Free energy of the spin-½ compass model on the triangular lattice at T = 2

The infinite triangular lattice has a site at each integer (x,y). Sites that differ by (1,0) share a bond of type 1, that differ by (0,1) share a bond of type 2, and those that differ by (1,−1) share a bond of type 3. Each site has Pauli matrices X, Y, Z, and H is the sum of XᵢXⱼ over bonds of type 1, YᵢYⱼ over bonds of type 2 and ZᵢZⱼ over bonds of type 3. Bound f = −T ln tr e^(−H/T) per site.

Bounds are rounded outwards (lower ones down, upper ones up). Gaps and their scale Δ come from the printed numbers, and Δ is rounded up.

Cover the lattice with copies of a tile of N sites. The product of their Gibbs states gives Nf ≤ −T ln tr e^(−H_tile/T) + ⟨cut bonds⟩ (Gibbs–Bogoliubov). For a lower bound, put bonds related by H's symmetries in one class, and divide each coupling in the tile by the share of its class that the tiles keep. H is then the mean of that tiling's symmetric images, and as f is concave in H, Nf is at least the scaled tile's free energy.

The tile 1 = (0,−1), 2 = (0,0), repeated by (1,0) and (0,2), has these levels.
even number of ↓: on ↑↑, ↓↓, [0, −1; −1, 0] gives −1, 1
odd number of ↓: on ↑↓, ↓↑, [0, 1; 1, 0] gives −1, 1
The trace is 2e^(1/2) + 2e^(−1/2) ≈ 4.5105, and the cut bonds average zero, so f ≤ −1.5064. Scaling 1–2 by 6 makes the trace 2e^(3) + 2e^(−3) ≈ 40.27, so f ≥ −3.6957.

The tile 1 = (0,0), 2 = (1,0), 3 = (0,1), repeated by (3,0) and (1,1), has these levels.
even number of ↓: on ↑↑↑, ↑↓↓, ↓↑↓, ↓↓↑, [1, 0, −1, 1; 0, 1, 1, 1; −1, 1, −1, 0; 1, 1, 0, −1] gives −√3 (×2), √3 (×2)
odd number of ↓: on ↑↑↓, ↑↓↑, ↓↑↑, ↓↓↓, [−1, 0, 1, 1; 0, −1, 1, −1; 1, 1, 1, 0; 1, −1, 0, 1] gives −√3 (×2), √3 (×2)
The trace is 4e^(0.8660) + 4e^(−0.866) ≈ 11.192, so f ≤ −1.6101. Scaling 1–2, 1–3, 2–3 by 3 makes the trace 4e^(2.5981) + 4e^(−2.60) ≈ 54.05, so f ≥ −2.6600.

The tile 1 = (0,−1), 2 = (1,−1), 3 = (−1,0), 4 = (0,0), repeated by (2,0) and (0,2), has these levels.
even number of ↓: −3 (×2), −√5 (×2), √5 (×2), 3 (×2)
odd number of ↓: −√5 (×2), −1 (×2), 1 (×2), √5 (×2)
The trace is 2e^(3/2) + 4e^(1.1180) + 2e^(1/2) + 2e^(−1/2) + 4e^(−1.118) + 2e^(−3/2) ≈ 27.463, so f ≤ −1.6564. Scaling 1–2, 1–3, 1–4, 2–4, 3–4 by 12/5 makes the trace 2e^(18/5) + 4e^(2.683) + 2e^(6/5) + 2e^(−6/5) + 4e^(−2.68) + 2e^(−18/5) ≈ 139.3, so f ≥ −2.4684.

The tile 1 = (−1,0), 2 = (0,0), 3 = (1,0), 4 = (−1,1), 5 = (0,1), repeated by (5,0) and (2,1), has these levels.
even number of ↓: −3.864 (×2), −3.110 (×2), −1.625 (×2), −0.871 (×2), 0.871 (×2), 1.625 (×2), 3.110 (×2), 3.864 (×2)
odd number of ↓: −3.864 (×2), −3.110 (×2), −1.625 (×2), −0.871 (×2), 0.871 (×2), 1.625 (×2), 3.110 (×2), 3.864 (×2)
With them unrounded, the trace is 4e^(1.93) + 4e^(1.55) + 4e^(0.81) + 4e^(0.44) + 4e^(−0.44) + … ≈ 67.54, so f ≤ −1.6850. Scaling 1–2, 2–3, 1–4, 2–4, 2–5, 3–5, 4–5 by 15/7 makes the trace 4e^(4.1402) + 4e^(3.332) + 4e^(1.741) + 4e^(0.93) + 4e^(−0.93) + … ≈ 398.7, so f ≥ −2.3953.

These are the bounds from the most compact tiles found, with times that leave out that search.
N | bonds kept | f ≥ | f ≤ | time
2 | 1 of 6 | −3.6957 | −1.5064 | <0.01 s
3 | 3 of 9 | −2.6600 | −1.6101 | <0.01 s
4 | 5 of 12 | −2.4684 | −1.6564 | 0.01 s
5 | 7 of 15 | −2.3953 | −1.6850 | <0.01 s
6 | 9 of 18 | −2.3518 | −1.7041 | 0.01 s
7 | 12 of 21 | −2.2498 | −1.7404 | 0.02 s
8 | 14 of 24 | −2.2455 | −1.7483 | 0.05 s
9 | 16 of 27 | −2.2418 | −1.7545 | 0.1 s
10 | 19 of 30 | −2.1947 | −1.7748 | 0.7 s

Now order the sites by y, then x. Give each a shield, a few earlier sites, and let h be its bonds to earlier sites. By strong subadditivity, f is at least the mean over sites of ⟨h⟩ − T[S(site and shield) − S(shield)]. Each term alone is at least −T ln λmax(R), where R is e^(−h/T) traced over the site.
(0,0) has the earlier neighbours (−1,0), (1,−1), (0,−1), and R = 2.798. Its shield then grows by (2,−1), (3,−1), (−2,0).
So −2 ln(2.798) gives f ≥ −2.06. The Markov entropy decomposition instead minimizes that mean over density matrices that agree wherever their images under H's symmetries overlap, with shields grown to k sites. Its gap to the best tiling's f ≤ −1.7748 is given relative to Δ = 0.620, the most that the best lower bound lets f lie below −T ln 2.
k | unknown averages | f ≥ | gap/Δ | time
3 | 12 | −2.0139 | 39% | 0.06 s
4 | 95 | −2.0073 | 38% | 0.2 s
5 | 454 | −2.0070 | 37% | 3 s
6 | 1570 | −2.0060 | 37% | 96 s

These are some uncertified averages in the density matrices that attain those bounds, with a dash where none of them holds the sites.
average | k = 3 | k = 4 | k = 6
⟨XX⟩ on (0,0), (1,0) | −0.360 | −0.355 | −0.353
⟨XX⟩ on (0,−1), (2,−1) | – | 0.208 | 0.137

For comparison, the high-temperature series −T ln 2 − (3/2)T⁻¹ + (9/4)T⁻³ is no bound. It is set beside the bounds on f here.
T | k = 4 ≥ | tiles ≤ | series
8 | −5.730 | −5.661 | −5.728
4 | −3.127 | −2.995 | −3.112
2 | −2.008 | −1.774 | −1.855
1 | −1.630 | −1.265 | 0.057
1/2 | −1.551 | −1.062 | 14.653